Anisotropic Rabi model: which of two sectors lies lower

A doublet (σz = ±1, σ₊ = σ₋† = |↑⟩⟨↓|) couples to an untruncated oscillator a. In units of a's quantum,
H = a†a + 2.5σz + 0.6(aσ₊ + a†σ₋) + 1.5(a†σ₊ + aσ₋).
E₁ is the lowest energy among the states that H connects to |0,↓⟩ (no quanta), and E₂ the same for |0,↑⟩. Enclose E₂ − E₁.

Bounds are rounded outwards (lower ones down, upper ones up), and pivots are rounded down. Gaps come from the printed numbers.

First sector. aσ₊ annihilates |0,↓⟩, and a†σ₊ and a†σ₋ alternately generate |0,↓⟩, |1,↑⟩, |2,↓⟩, |3,↑⟩, |4,↓⟩, …. In this chain d(n) = ⟨n|H|n⟩ and β(n) = ⟨n−1|H|n⟩², counting sites from 0.
|2j,↓⟩: d(2j) = 2j − 2.5, β(2j) = 0.36(2j).
|2j+1,↑⟩: d(2j+1) = (2j+1) + 2.5 = 2j + 3.5, β(2j+1) = 2.25(2j+1).
Thus d = −2.5, 3.5, −0.5, 5.5, 1.5, 7.5, 3.5, 9.5, … and β = 0, 2.25, 0.72, 6.75, 1.44, 11.25, 2.16, 15.75, ….

Second sector. aσ₋ annihilates |0,↑⟩, and a†σ₋ and a†σ₊ alternately generate |0,↑⟩, |1,↓⟩, |2,↑⟩, |3,↓⟩, |4,↑⟩, ….
|2j,↑⟩: d(2j) = 2j + 2.5, β(2j) = 2.25(2j).
|2j+1,↓⟩: d(2j+1) = (2j+1) − 2.5 = 2j − 1.5, β(2j+1) = 0.36(2j+1).
Thus d = 2.5, −1.5, 4.5, 0.5, 6.5, 2.5, 8.5, 4.5, … and β = 0, 0.36, 4.5, 1.08, 9, 1.8, 13.5, 2.52, ….

In the first sector, ψ = (20, −5, 3, −1) has Σψ² = 435 and Σdψ² = −1000 + 87.5 − 4.5 + 5.5 = −911.5, and the links subtract 2(100√2.25 + 15√0.72 + 3√6.75) ≥ 341.04, so ⟨H⟩ ≤ (−911.5 − 341.04)/435 ≤ −2.879. For any weight q > 0, a link can lower the energy by at most qψ(n)² + (β/q)ψ(n−1)², by a completed square. So H ≥ diag R, with R(n) = d(n) − q(n) − β(n+1)/q(n+1) and q(0) = 0. In the second sector, q(2j) = 0.9(2j) and q(2j+1) = 0.4(2j+1) give
R(2j) = 2j + 2.5 − 0.9(2j) − 0.9 = 0.2j + 1.6,
R(2j+1) = 2j − 1.5 − 0.4(2j+1) − 2.5 = 1.2j − 4.4.
Beyond site 4, R(n) ≥ R(5) = −2 ≥ x = −2.306, so there the pivots of H − x, eliminated inwards by p(n) = d(n) − x − β(n+1)/p(n+1), are at least q(n). From q(5) = 2, rounding down:
p(4): 8.806 − 1.8/2 → 7.906
p(3): 2.806 − 9/7.906 → 1.667
p(2): 6.806 − 1.08/1.667 → 6.158
p(1): 0.806 − 4.5/6.158 → 0.075
p(0): 4.806 − 0.36/0.075 → 0.006
All are positive, so E₂ ≥ −2.306 > −2.879 ≥ E₁.

Conversely, for E₂, ψ = (6, −50, 17, −10, 3) has Σψ² = 2934 and Σdψ² = 90 − 3750 + 1300.5 + 50 + 58.5 = −2251, and the links subtract 2(300√0.36 + 850√4.5 + 170√1.08 + 30√9) ≥ 4499.5, so ⟨H⟩ ≤ (−2251 − 4499.5)/2934 ≤ −2.3. For E₁, q(2j) = 0.4(2j) and q(2j+1) = 0.9(2j+1) give
R(2j) = 2j − 2.5 − 0.4(2j) − 2.5 = 1.2j − 5,
R(2j+1) = 2j + 3.5 − 0.9(2j+1) − 0.9 = 0.2j + 1.7.
Beyond site 3, R(n) ≥ R(4) = −2.6 ≥ x = −2.883, and from q(4) = 1.6:
p(3): 8.383 − 1.44/1.6 → 7.483
p(2): 2.383 − 6.75/7.483 → 1.48
p(1): 6.383 − 0.72/1.48 → 5.896
p(0): 0.383 − 2.25/5.896 → 0.001
Hence 0.573 ≤ E₂ − E₁ ≤ −2.3 + 2.883 = 0.583.

With more digits, and the two gaps' sum relative to the splitting of about 0.577:
last site kept | E₁ | E₂ | both gaps/splitting | decided | time
1 | [−3.80, −2.85] | [−4.06, −1.58] | 5.9 | no | 5 ms
2 | [−3.21, −2.87] | [−3.20, −2.24] | 2.3 | no | 7 ms
4 | [−2.88137, −2.88047] | [−2.3057, −2.3014] | 0.0090 | yes | 6 ms
5 | [−2.880713, −2.880685] | [−2.3051, −2.3030] | 0.0037 | yes | 6 ms
7 | [−2.88069737, −2.88069711] | [−2.303697, −2.303676] | 3.7e-5 | yes | 8 ms
So 0.577000 ≤ E₂ − E₁ ≤ 0.577022 from the last row, against 1 without the coupling. The last row's upper states have ⟨a†a⟩ ≈ 0.103 and ⟨σz⟩ ≈ −0.877, against ⟨a†a⟩ ≈ 1.18 and ⟨σz⟩ ≈ −0.764 (uncertified).

With the couplings scaled by λ:
λ | E₂ − E₁
0.25 | [0.971, 0.972]
0.5 | [0.886, 0.887]
0.75 | [0.753, 0.754]
1 | [0.577, 0.578]
1.25 | [0.367, 0.368]
1.5 | [0.154, 0.155]
2 | [0.00219, 0.00220]